Choosing moments to bound the energy of a star with 4 arms in the Hubbard model

The five sites have one orbital each, and the four bonds are 1–2, 1–3, 1–4 and 1–5. The Hamiltonian is H = −t Σ hᵢⱼ + U Σ nᵢ↑nᵢ↓, where hᵢⱼ = Σσ (c†ᵢσ cⱼσ + h.c.) hops along a bond. Here t = 1 and U = 3, so energies are in units of t.

E₀ is the lowest energy of this finite lattice model with three electrons. Which of 11 families of constraints raise a lower bound on it most cheaply?

Bounds are rounded outwards (lower ones down, upper ones up). Unless stated otherwise, gaps and percentages come from the printed numbers.

The one-electron levels are ±2 and 0 (three times), so three free electrons leave an open shell, with one in the three orbitals at 0, at a total of −4.00. With the interaction, the best determinant found gives E₀ ≤ −2.925523, and a numerical eigenvector of spin 1/2 over 50 determinants gives E₀ ≤ −3.155496. Their difference, 0.229973, serves as the correlation energy.

A ground state chosen with total Sᶻ = ½ makes the matrix ⟨A†B⟩ positive semidefinite for A, B in any list of operators, and has ⟨A†(Σnᵢ − 3)⟩ = ⟨A†(Sᶻ − ½)⟩ = 0, so the least ⟨H⟩ under these conditions is a lower bound. The first list has 1, cᵢσ, nᵢ, nᵢ↑nᵢ↓, cᵢ↑cᵢ↓, the spins Sᵢ and their adjoints. Operators that lead to an impossible sector are set to annihilate the state. Averaging over the 24 permutations of the sites that preserve H leaves 29 unknown moments, and the bound is −4.000003, which up to rounding is no better than dropping the interaction. No state has the optimal moments found. They make site 1 empty, single and double with probabilities p₀ = 0.0003, p₁ = 0.9997 and p₂ = 0.0000, for which Cauchy–Schwarz limits √(⟨h₁₂⟩² + ⟨h₁₃⟩² + ⟨h₁₄⟩² + ⟨h₁₅⟩²) to √(8p₁)(√p₀ + √p₂) = 0.05, yet they have √(1.000² + 1.000² + 1.000² + 1.000²) = 2.00.

At site 1 the equations of motion are
  [c₁↑, H] = −c₂↑ − c₃↑ − c₄↑ − c₅↑ + 3n₁↓c₁↑,
  [n₁↓c₁↑, H] = 3n₁↓c₁↑ − (n₁↓c₂↑ − S⁻₁c₂↓ + c†₂↓c₁↑c₁↓) − (n₁↓c₃↑ − S⁻₁c₃↓ + c†₃↓c₁↑c₁↓) − (n₁↓c₄↑ − S⁻₁c₄↓ + c†₄↓c₁↑c₁↓) − (n₁↓c₅↑ − S⁻₁c₅↓ + c†₅↓c₁↑c₁↓).
They suggest some of these 11 candidates, each taken together with adjoints, spin-rotated images and i ↔ j:
- Hubbard operators: nᵢ↓cᵢ↑ on the 5 sites
- bond hops: c†ᵢσ cⱼσ′ on the 4 bonds
- bond pairs: cᵢσ cⱼσ′ on the 4 bonds
- spin-dressed electrons: Sᶻᵢcⱼ↑ + S⁻ᵢcⱼ↓ on the 4 bonds
- charge-dressed electrons: nᵢcⱼ↑ on the 4 bonds
- spin-3/2 operators: S⁺ᵢcⱼ↓ on the 4 bonds
- exchange operators: Sᵢ·Sⱼ on the 4 bonds
- distant spin dressings: Sᶻᵢcₖ↑ + S⁻ᵢcₖ↓ on the 6 pairs i, k two bonds apart
- distant charge dressings: nᵢcₖ↑ on the 6 pairs i, k two bonds apart
- two-site density matrices: ρ ⪰ 0 on the 4 bonds
- four-site density matrices: ρ ⪰ 0 on the 4 connected sets of four

Each round tries every candidate left. The table gives the share of the remaining gap that it closes, and in brackets the moments that it adds. Of those that close at least 2% and a third of the round's largest share, the best per added moment is kept. A row ends when its family is kept. We stop after five rounds. Figures for sets whose bounds aren't printed use unrounded values.

candidate | round 1 | round 2 | round 3 | round 4 | round 5
Hubbard operators | 91% (10) | 77% (4)
bond hops | 74% (18) | 0% (14) | 0% (14) | 78% (9)
bond pairs | 51% (11) | 0% (7) | 0% (7) | 0% (5) | 10% (2)
spin-dressed electrons | 0% (17) | 23% (11) | 41% (15)
charge-dressed electrons | 57% (16) | 53% (10) | 12% (14) | 13% (15) | 38% (11)
spin-3/2 operators | 0% (21) | 8% (16) | 20% (20) | 53% (11) | unconverged
exchange operators | 0% (4) | 0% (4) | 0% (4) | 0% (4) | 0% (5)
distant spin dressings | 0% (16) | 0% (16) | 4% (15) | 74% (22) | 23% (20)
distant charge dressings | 9% (16) | 0% (16) | 0% (14) | 0.2% (23) | 29% (21)
two-site density matrices | 85% (6)
four-site density matrices | 88% (494) | 21% (488) | 72% (484) | 93% (469) | 74% (460)

round | added | moments | largest block | seconds for the kept set | E₀ ≥ | gap/correlation energy
1 | two-site density matrices | 35 | 5 | 0.06 | −3.282437 | 55%
2 | Hubbard operators | 39 | 5 | 0.05 | −3.184230 | 12%
3 | spin-dressed electrons | 54 | 6 | 0.09 | −3.172480 | 7.4%
4 | bond hops | 63 | 9 | 0.08 | −3.159312 | 1.7%
5 | charge-dressed electrons | 74 | 9 | 0.1 | −3.157877 | 1.0%

The spin-dressed electrons work together with the two-site density matrices: they raise the bound by under 0.001 in round 1, but by 0.030 in round 2. Once the bond hops are in, the gain from four-site density matrices falls from 0.016 to 0.003. Leaving one family out of the final set multiplies its gap by 3.1 (two-site density matrices), 18 (Hubbard operators), 10 (spin-dressed electrons), 6.2 (bond hops) and 1.60 (charge-dressed electrons).

Here are some uncertified moments of the optima found, beside the symmetry-averaged trial state's. Some spin correlations are left out.

moment | round 1 | round 2 | round 5 | trial state
⟨n₁⟩ | 0.803 | 0.790 | 0.796 | 0.796
⟨n₂⟩ | 0.549 | 0.553 | 0.551 | 0.551
⟨n₁↑n₁↓⟩ | 0.075 | 0.108 | 0.112 | 0.113
⟨n₂↑n₂↓⟩ | 0.009 | 0.012 | 0.013 | 0.014
⟨h₁₂⟩ | 0.904 | 0.915 | 0.914 | 0.914
⟨S₁·S₂⟩ | – | – | −0.110 | −0.109

With the multipliers checked in interval arithmetic, the families kept give −3.157877 ≤ E₀ ≤ −3.155496. For other values of U, here is the bracket with the first list and Hubbard operators, and the share of it that one more family closes.

U | −8 | −2 | 1 | 2 | 4 | 8 | 16
E₀ ≤ | −10.376 | −5.139 | −3.623 | −3.351 | −3.011 | −2.700 | −2.488
E₀ ≥ | −10.714 | −5.193 | −3.636 | −3.393 | −3.125 | −2.968 | −2.899
bond hops | 27% | 0.1% | 16% | 19% | 27% | 32% | 22%
bond pairs | 25% | 15% | 0% | 4% | 23% | 18% | 10%
spin-dressed electrons | 57% | 24% | 40% | 51% | 71% | 88% | 92%
charge-dressed electrons | 64% | 17% | 16% | 18% | 34% | 69% | 82%
spin-3/2 operators | 78% | 44% | 38% | 43% | 51% | 62% | 63%
exchange operators | 0% | 0% | 0% | 0% | 0% | 0% | 0%
distant spin dressings | 3% | 6% | 21% | 30% | 39% | 30% | 16%
distant charge dressings | 17% | 3% | 2% | 2% | 3% | 7% | 4%
two-site density matrices | 76% | 23% | 40% | 53% | 67% | 73% | 72%
four-site density matrices | 94% | 80% | 86% | 88% | 91% | 93% | 92%